# Selected configuration interaction with a rigorous bound on everything left out: one C–C σ bond and one C–H σ bond of pyrrolidine

Pyrrolidine (C₄H₉N, SMILES C1CCNC1, with its heavy atoms numbered from the left). Bond lengths in Å: C1–C5 1.55; C5–H14 1.09. We keep 4 electrons in 4 localized RHF/6-31G orbitals, and freeze the other 36. Filled in the mean field: 1 = σ(C1–C5), 2 = σ(C5–H14). Empty: 3 = σ*(C5–H14), 4 = σ*(C1–C5). The exchange integrals (pq|pq) listed below are rounded up, to keep the repulsion positive.

H = Σ h_pq E_pq + ½ Σ (pq|rs) (E_pq E_rs − δ_qr E_ps), where E_pq = a†_p↑ a_q↑ + a†_p↓ a_q↓. It is defined by these rounded integrals, in units of 5 millihartree, with h_pq = h_qp and (pq|rs) = (qp|rs) = (rs|pq). Any others are zero.
h11 = −432, h22 = −426, h33 = −253, h44 = −254, h12 = −29, h13 = −10, h14 = 36, h23 = −34, h24 = 11, h34 = 7
(11|11) = 136, (11|22) = 80, (11|33) = 82, (11|44) = 123, (22|22) = 138, (22|33) = 127, (22|44) = 82, (33|33) = 127, (33|44) = 84, (44|44) = 121
(12|12) = 4, (13|13) = 4, (14|14) = 31, (23|23) = 32, (24|24) = 5, (34|34) = 5
(11|12) = 4, (11|13) = 1, (11|23) = 19, (11|24) = −6, (11|34) = −2, (22|12) = 4, (22|13) = 5, (22|14) = −19, (22|24) = −1, (22|34) = −3, (33|12) = 3, (33|13) = 4, (33|14) = −21, (33|23) = −1, (33|34) = −1, (44|12) = 2, (44|14) = −1, (44|23) = 20, (44|24) = −4
(12|13) = 3, (12|14) = −2, (12|23) = 2, (12|24) = −3, (12|34) = −3, (13|14) = −1, (13|23) = −1, (13|24) = −3, (13|34) = −4, (14|23) = −9, (14|24) = −1, (14|34) = −1, (23|24) = −1, (23|34) = 2, (24|34) = 4

Proved bounds are rounded outwards, and the gaps between them come from the printed numbers. Means, estimates and other approximate numbers below are rounded one at a time, so a list of them can miss its exact total in the last digit, and one that shows as zero may just be small.

Let E be the lowest energy of 4 electrons with total spin 0. Diagonalizing H among a few configurations gives an upper bound, and second-order perturbation theory estimates what the others add. The aim is to turn that estimate into a lower bound, without using any matrix element between two of the others. Write n1 = E_11, T12 = E_12 + E_21 and so on.

## A cheap bound that depends only on the occupations

Let δn = n − (2, 2, 0, 0), and let X_pq be δn_p for p = q and T_pq for p < q. Let W = ½ Σ (pq|rs) X_pq X_rs, summed over p ≤ q and r ≤ s. Then H − W is a one-electron operator, which is h plus the mean field's Hartree potential, less its Hartree energy and the self-interaction ½ Σ (pr|rq) E_pq:
H − W = −1202 − 87.5 δn1 − 79.5 δn2 + 81 δn3 + 75 δn4 − 16 T12 − T13 + 2 T14 + T23 − 0.5 T24 − 1.5 T34
Completing the square on each T in W leaves a screened repulsion between the δn alone. Rounded, with its diagonal lowered until an exact Cholesky factorization shows that W − W′ is a sum of squares, it is
W′ = 58 δn1² + 59.5 δn2² + 52 δn3² + 51.5 δn4² + 84 δn1 δn2 + 87 δn1 δn3 + 106 δn1 δn4 + 108 δn2 δn3 + 85 δn2 δn4 + 87 δn3 δn4
Squaring a_p ± a_q and its adjoint shows that ±T_pq is at most n_p + n_q, at most 4 − n_p − n_q, and so at most 2. Bound each T in H − W by the first of these if the mean field puts fewer than two electrons in p and q, by the second if it puts more, and otherwise by 2. Then H ≥ M, where
M = −1211 − 71.5 δn1 − 63.5 δn2 + 79.5 δn3 + 73.5 δn4 + W′

From here on, write the occupations in a row, and measure energies from that of the mean-field determinant 2200, which is −1130. M is −81 there, so it is a poor bound by itself. But it is positive for most occupations, and only one of the 19 ways to occupy the orbitals with this spin has M ≤ 0:
2200: −81

## Completing the square on the coupling

Let P project on some chosen occupations, with all their spin couplings, and Q on the rest. Take an energy L below the M of all the rest, and let D = Q (M − L) Q and C = Q H P. Then
H − L = (D + C)† D⁻¹ (D + C) + Q (H − M) Q + [P (H − L) P − C† D⁻¹ C].
The first two terms are nonnegative, so E ≥ L whenever the small matrix in brackets is. That matrix is second-order perturbation theory, with M in its denominators in place of the true energies. In each round below, the matrix in brackets was checked to be positive in exact arithmetic, and the upper bound, which is the lowest eigenvalue of PHP rounded up, was checked too. We stop if the two bounds differ by less than 1 millihartree plus 12% of the upper bound's size. Start with P as the occupations just listed.

## Round 1

P has one state. The upper bound is 0.00, and the highest L that works is −9.97. The lowest eigenvector x of the matrix in brackets has its main weights of about 1.00 on 2200.
For the main occupations outside P, the table shows the length v of the part of Hx that has them, the mean energy H̄ of that part, and how much it lowers the energy of x in perturbation theory and in the bound. The table has up to ten of them, those for which its last column is largest.

| occupations | v | H̄ | M | v²/(H̄ − L) | v²/(M − L) |
| --- | --- | --- | --- | --- | --- |
| 2110 | 1.41 | 198.0 | 65.5 | 0.01 | 0.03 |
| 2020 | 32.00 | 343.0 | 219 | 2.90 | 4.47 |
| 2002 | 5.00 | 445.0 | 297 | 0.05 | 0.08 |
| 1210 | 1.41 | 195.0 | 93 | 0.01 | 0.02 |
| 1201 | 1.41 | 199.0 | 67.5 | 0.01 | 0.03 |
| 1120 | 1.41 | 359.0 | 232.5 | 0.01 | 0.01 |
| 1111 | 15.87 | 385.4 | 213 | 0.64 | 1.13 |
| 1102 | 1.41 | 343.0 | 226.5 | 0.01 | 0.01 |
| 0220 | 4.00 | 481.0 | 313 | 0.03 | 0.05 |
| 0202 | 31.00 | 347.0 | 223 | 2.69 | 4.12 |

Summed over everything outside P, with unrounded values, the energy of x is lowered by about 6.37 in perturbation theory and by 9.96 in the bound.
In the table, the difference is largest for 2020, 1111 and 0202, so move those into P.

## Round 2

P has five states. The upper bound is −6.15, and the highest L that works is −6.52. The lowest eigenvector x of the matrix in brackets has its main weights of about 0.98 on 2200.

Summed over everything outside P, with unrounded values, the energy of x is lowered by about 0.23 in perturbation theory and by 0.36 in the bound.
The two bounds are now close, so stop here.

## Result

So −1136.52 ≤ E ≤ −1136.15 is proved for this Hamiltonian. The window is 0.37 wide (about 1.9 millihartree), against the 6.15 by which the upper bound lies below the mean-field determinant. Diagonalizing in floating point gives E ≈ −1136.40, which isn't part of the proof.

# The same method for one C–C σ bond and one C–H σ bond of pyrrolidine with its C5–H14 bond stretched to 1.85 Å

Pyrrolidine (C₄H₉N, SMILES C1CCNC1, with its heavy atoms numbered from the left), with its C5–H14 bond stretched from 1.09 to 1.85 Å. Bond lengths in Å: C1–C5 1.54. We keep 4 electrons in 4 localized RHF/6-31G orbitals, and freeze the other 36. Filled in the mean field: 1 = σ(C1–C5), 2 = σ(C5–H14). Empty: 3 = σ*(C5–H14), 4 = σ*(C1–C5). The exchange integrals (pq|pq) listed below are rounded up, to keep the repulsion positive.

H = Σ h_pq E_pq + ½ Σ (pq|rs) (E_pq E_rs − δ_qr E_ps), where E_pq = a†_p↑ a_q↑ + a†_p↓ a_q↓. It is defined by these rounded integrals, in units of 5 millihartree, with h_pq = h_qp and (pq|rs) = (qp|rs) = (rs|pq). Any others are zero.
h11 = −413, h22 = −307, h33 = −267, h44 = −228, h12 = −15, h13 = −6, h14 = 26, h23 = −39, h24 = 8, h34 = 11
(11|11) = 137, (11|22) = 66, (11|33) = 77, (11|44) = 124, (22|22) = 97, (22|33) = 96, (22|44) = 65, (33|33) = 104, (33|44) = 76, (44|44) = 122
(12|12) = 4, (13|13) = 5, (14|14) = 31, (23|23) = 32, (24|24) = 3, (34|34) = 5
(11|13) = −2, (11|14) = −3, (11|23) = 23, (11|24) = −6, (22|12) = 4, (22|13) = 5, (22|14) = −13, (22|23) = −4, (22|34) = −3, (33|12) = 4, (33|13) = 4, (33|14) = −18, (33|23) = 4, (33|34) = −1, (44|13) = −2, (44|23) = 23, (44|24) = −5
(12|13) = 3, (12|14) = −3, (12|23) = 2, (12|24) = −2, (12|34) = −3, (13|14) = −2, (13|24) = −2, (13|34) = −4, (14|23) = −9, (14|24) = −2, (14|34) = −1, (23|24) = −2, (23|34) = 2, (24|34) = 3

Let E be the lowest energy of 4 electrons with total spin 0.

## A cheap bound that depends only on the occupations

Let δn = n − (2, 2, 0, 0), and let X_pq be δn_p for p = q and T_pq for p < q. Let W = ½ Σ (pq|rs) X_pq X_rs, summed over p ≤ q and r ≤ s. Then H − W is a one-electron operator, which is h plus the mean field's Hartree potential, less its Hartree energy and the self-interaction ½ Σ (pr|rq) E_pq:
H − W = −1021 − 95.5 δn1 − 49 δn2 + 6 δn3 + 69.5 δn4 − 8 T12 − 1.5 T13 − 1.5 T14 − 4 T23 − T24 + 7.5 T34
Completing the square on each T in W leaves a screened repulsion between the δn alone. Rounded, with its diagonal lowered until an exact Cholesky factorization shows that W − W′ is a sum of squares, it is
W′ = 49 δn1² + 42.5 δn2² + 44.5 δn3² + 46 δn4² + 74 δn1 δn2 + 77 δn1 δn3 + 92 δn1 δn4 + 85 δn2 δn3 + 74 δn2 δn4 + 79 δn3 δn4
Squaring a_p ± a_q and its adjoint shows that ±T_pq is at most n_p + n_q, at most 4 − n_p − n_q, and so at most 2. Bound each T in H − W by the first of these if the mean field puts fewer than two electrons in p and q, by the second if it puts more, and otherwise by 2. Then H ≥ M, where
M = −1037 − 87.5 δn1 − 41 δn2 − 1.5 δn3 + 62 δn4 + W′

From here on, write the occupations in a row, and measure energies from that of the mean-field determinant 2200, which is −950. M is −87 there, so it is a poor bound by itself. But it is positive for most occupations, and only three of the 19 ways to occupy the orbitals with this spin have M ≤ 0:
2200: −87, 2110: −45.5, 2020: 0

## Completing the square on the coupling

In each round below, the matrix in brackets was checked to be positive in exact arithmetic, and the upper bound, which is the lowest eigenvalue of PHP rounded up, was checked too. Start with P as the occupations just listed.

## Round 1

P has three states. The upper bound is −7.56, and the highest L that works is −13.89. The lowest eigenvector x of the matrix in brackets has its main weights of about 0.95 on 2200 and 0.05 on 2020.

| occupations | v | H̄ | M | v²/(H̄ − L) | v²/(M − L) |
| --- | --- | --- | --- | --- | --- |
| 2101 | 1.76 | 139.0 | 30.5 | 0.02 | 0.07 |
| 2011 | 6.60 | 213.0 | 77 | 0.19 | 0.48 |
| 1201 | 1.87 | 202.0 | 65.5 | 0.02 | 0.04 |
| 1120 | 2.36 | 179.0 | 58 | 0.03 | 0.08 |
| 1111 | 13.21 | 280.6 | 109 | 0.59 | 1.42 |
| 1102 | 2.78 | 310.0 | 183 | 0.02 | 0.04 |
| 0220 | 3.81 | 323.0 | 151 | 0.04 | 0.09 |
| 0211 | 2.65 | 306.0 | 176 | 0.02 | 0.04 |
| 0202 | 30.16 | 353.0 | 224 | 2.48 | 3.82 |
| 0022 | 7.09 | 480.0 | 319 | 0.10 | 0.15 |

Summed over everything outside P, with unrounded values, the energy of x is lowered by about 3.56 in perturbation theory and by 6.32 in the bound.
In the table, the difference is largest for 2011, 1111 and 0202, so move those into P.

## Round 2

P has seven states. The upper bound is −10.77, and the highest L that works is −11.60. The lowest eigenvector x of the matrix in brackets has its main weights of about 0.93 on 2200 and 0.05 on 2020.

Summed over everything outside P, with unrounded values, the energy of x is lowered by about 0.45 in perturbation theory and by 0.85 in the bound.
The two bounds are now close, so stop here.

## Result

So −961.60 ≤ E ≤ −960.77 is proved for this Hamiltonian. The window is 0.83 wide (about 4.2 millihartree), against the 10.77 by which the upper bound lies below the mean-field determinant. Diagonalizing in floating point gives E ≈ −961.20, which isn't part of the proof.

# The same method for one C–C σ bond and one C–H σ bond of pyrrolidine with its C5–H14 bond stretched to 2.75 Å

Pyrrolidine (C₄H₉N, SMILES C1CCNC1, with its heavy atoms numbered from the left), with its C5–H14 bond stretched from 1.09 to 2.75 Å. Bond lengths in Å: C1–C5 1.55. We keep 4 electrons in 4 localized RHF/6-31G orbitals, and freeze the other 36. Filled in the mean field: 1 = σ(C1–C5), 2 = σ(C5–H14). Empty: 3 = σ*(C5–H14), 4 = σ*(C1–C5). The exchange integrals (pq|pq) listed below are rounded up, to keep the repulsion positive.

H = Σ h_pq E_pq + ½ Σ (pq|rs) (E_pq E_rs − δ_qr E_ps), where E_pq = a†_p↑ a_q↑ + a†_p↓ a_q↓. It is defined by these rounded integrals, in units of 5 millihartree, with h_pq = h_qp and (pq|rs) = (qp|rs) = (rs|pq). Any others are zero.
h11 = −395, h22 = −241, h33 = −248, h44 = −211, h12 = −3, h13 = −2, h14 = 21, h23 = −39, h24 = 9, h34 = 14
(11|11) = 136, (11|22) = 54, (11|33) = 76, (11|44) = 123, (22|22) = 80, (22|33) = 76, (22|44) = 53, (33|33) = 89, (33|44) = 74, (44|44) = 121
(12|12) = 3, (13|13) = 5, (14|14) = 31, (23|23) = 31, (24|24) = 3, (34|34) = 5
(11|12) = −2, (11|13) = −2, (11|14) = −4, (11|23) = 26, (11|24) = −8, (11|34) = 3, (22|12) = 3, (22|13) = 3, (22|14) = −9, (22|23) = −9, (22|24) = 2, (22|34) = −3, (33|12) = 3, (33|13) = 2, (33|14) = −17, (33|23) = 10, (44|12) = −3, (44|13) = −2, (44|14) = 1, (44|23) = 24, (44|24) = −7, (44|34) = 3
(12|13) = 3, (12|14) = −4, (12|23) = 1, (12|24) = −1, (12|34) = −3, (13|14) = −1, (13|23) = 1, (13|24) = −2, (13|34) = −4, (14|23) = −9, (14|24) = −2, (14|34) = −1, (23|24) = −4, (23|34) = 3, (24|34) = 2

Let E be the lowest energy of 4 electrons with total spin 0.

## A cheap bound that depends only on the occupations

Let δn = n − (2, 2, 0, 0), and let X_pq be δn_p for p = q and T_pq for p < q. Let W = ½ Σ (pq|rs) X_pq X_rs, summed over p ≤ q and r ≤ s. Then H − W is a one-electron operator, which is h plus the mean field's Hartree potential, less its Hartree energy and the self-interaction ½ Σ (pr|rq) E_pq:
H − W = −916 − 102.5 δn1 − 31.5 δn2 − 9 δn3 + 61 δn4 − T12 − T14 − 8 T23 + 15 T34
Completing the square on each T in W leaves a screened repulsion between the δn alone. Rounded, with its diagonal lowered until an exact Cholesky factorization shows that W − W′ is a sum of squares, it is
W′ = 44 δn1² + 34.5 δn2² + 38.5 δn3² + 41 δn4² + 68 δn1 δn2 + 71 δn1 δn3 + 82 δn1 δn4 + 72 δn2 δn3 + 67 δn2 δn4 + 72 δn3 δn4
Squaring a_p ± a_q and its adjoint shows that ±T_pq is at most n_p + n_q, at most 4 − n_p − n_q, and so at most 2. Bound each T in H − W by the first of these if the mean field puts fewer than two electrons in p and q, by the second if it puts more, and otherwise by 2. Then H ≥ M, where
M = −934 − 101.5 δn1 − 30.5 δn2 − 24 δn3 + 46 δn4 + W′

From here on, write the occupations in a row, and measure energies from that of the mean-field determinant 2200, which is −846. M is −88 there, so it is a poor bound by itself. But it is positive for most occupations, and only four of the 19 ways to occupy the orbitals with this spin have M ≤ 0:
2200: −88, 2110: −80.5, 2101: −3, 2020: −71

## Completing the square on the coupling

In each round below, the matrix in brackets was checked to be positive in exact arithmetic, and the upper bound, which is the lowest eigenvalue of PHP rounded up, was checked too. Start with P as the occupations just listed.

## Round 1

P has four states. The upper bound is −11.66, and the highest L that works is −28.88. The lowest eigenvector x of the matrix in brackets has its main weights of about 0.69 on 2200, 0.03 on 2110, 0.03 on 2101 and 0.25 on 2020.

| occupations | v | H̄ | M | v²/(H̄ − L) | v²/(M − L) |
| --- | --- | --- | --- | --- | --- |
| 2011 | 25.89 | 174.0 | 6.5 | 3.30 | 18.95 |
| 1210 | 2.24 | 108.0 | 1 | 0.04 | 0.17 |
| 1201 | 2.91 | 200.0 | 62.5 | 0.04 | 0.09 |
| 1120 | 1.70 | 128.0 | 10.5 | 0.02 | 0.07 |
| 1111 | 9.12 | 225.0 | 72 | 0.33 | 0.82 |
| 1102 | 4.48 | 284.0 | 148.5 | 0.06 | 0.11 |
| 1021 | 6.43 | 277.0 | 83.5 | 0.14 | 0.37 |
| 0202 | 24.68 | 349.0 | 219 | 1.61 | 2.46 |
| 0112 | 5.48 | 409.0 | 230.5 | 0.07 | 0.12 |
| 0022 | 15.46 | 424.0 | 244 | 0.53 | 0.88 |

Summed over everything outside P, with unrounded values, the energy of x is lowered by about 6.19 in perturbation theory and by 24.16 in the bound.
In the table, the difference is largest for 2011, so move that into P.

## Round 2

P has five states. The upper bound is −13.06, and the highest L that works is −19.32. The lowest eigenvector x of the matrix in brackets has its main weights of about 0.84 on 2200, 0.02 on 2110 and 0.13 on 2020.

| occupations | v | H̄ | M | v²/(H̄ − L) | v²/(M − L) |
| --- | --- | --- | --- | --- | --- |
| 2002 | 4.77 | 321.0 | 99 | 0.07 | 0.19 |
| 1210 | 2.05 | 108.0 | 1 | 0.03 | 0.21 |
| 1120 | 1.62 | 128.0 | 10.5 | 0.02 | 0.09 |
| 1111 | 11.51 | 242.5 | 72 | 0.51 | 1.45 |
| 1102 | 3.22 | 284.0 | 148.5 | 0.03 | 0.06 |
| 1021 | 4.74 | 277.0 | 83.5 | 0.08 | 0.22 |
| 0220 | 2.95 | 279.0 | 113 | 0.03 | 0.07 |
| 0202 | 28.35 | 349.0 | 219 | 2.18 | 3.37 |
| 0112 | 4.44 | 409.0 | 230.5 | 0.05 | 0.08 |
| 0022 | 11.07 | 424.0 | 244 | 0.28 | 0.47 |

Summed over everything outside P, with unrounded values, the energy of x is lowered by about 3.30 in perturbation theory and by 6.28 in the bound.
In the table, the difference is largest for 1111 and 0202, so move those into P.

## Round 3

P has eight states. The upper bound is −15.73, and the highest L that works is −18.13. The lowest eigenvector x of the matrix in brackets has its main weights of about 0.81 on 2200, 0.02 on 2110 and 0.15 on 2020.

| occupations | v | H̄ | M | v²/(H̄ − L) | v²/(M − L) |
| --- | --- | --- | --- | --- | --- |
| 2002 | 5.01 | 321.0 | 99 | 0.07 | 0.21 |
| 1210 | 2.89 | 108.0 | 1 | 0.07 | 0.44 |
| 1201 | 2.79 | 200.0 | 62.5 | 0.04 | 0.10 |
| 1120 | 3.35 | 128.0 | 10.5 | 0.08 | 0.39 |
| 1021 | 6.50 | 277.0 | 83.5 | 0.14 | 0.42 |
| 1012 | 2.17 | 341.0 | 160 | 0.01 | 0.03 |
| 0220 | 2.74 | 279.0 | 113 | 0.03 | 0.06 |
| 0121 | 2.42 | 307.0 | 170 | 0.02 | 0.03 |
| 0112 | 4.81 | 409.0 | 230.5 | 0.05 | 0.09 |
| 0022 | 15.21 | 424.0 | 244 | 0.52 | 0.88 |

Summed over everything outside P, with unrounded values, the energy of x is lowered by about 1.05 in perturbation theory and by 2.69 in the bound.
In the table, the difference is largest for 2002, 1210, 1120, 1021 and 0022, so move those into P.

## Round 4

P has 13 states. The upper bound is −16.47, and the highest L that works is −16.94. The lowest eigenvector x of the matrix in brackets has its main weights of about 0.82 on 2200, 0.02 on 2110 and 0.14 on 2020.

Summed over everything outside P, with unrounded values, the energy of x is lowered by about 0.24 in perturbation theory and by 0.50 in the bound.
The two bounds are now close, so stop here.

## Result

So −862.94 ≤ E ≤ −862.47 is proved for this Hamiltonian. The window is 0.47 wide (about 2.4 millihartree), against the 16.47 by which the upper bound lies below the mean-field determinant. Diagonalizing in floating point gives E ≈ −862.68, which isn't part of the proof.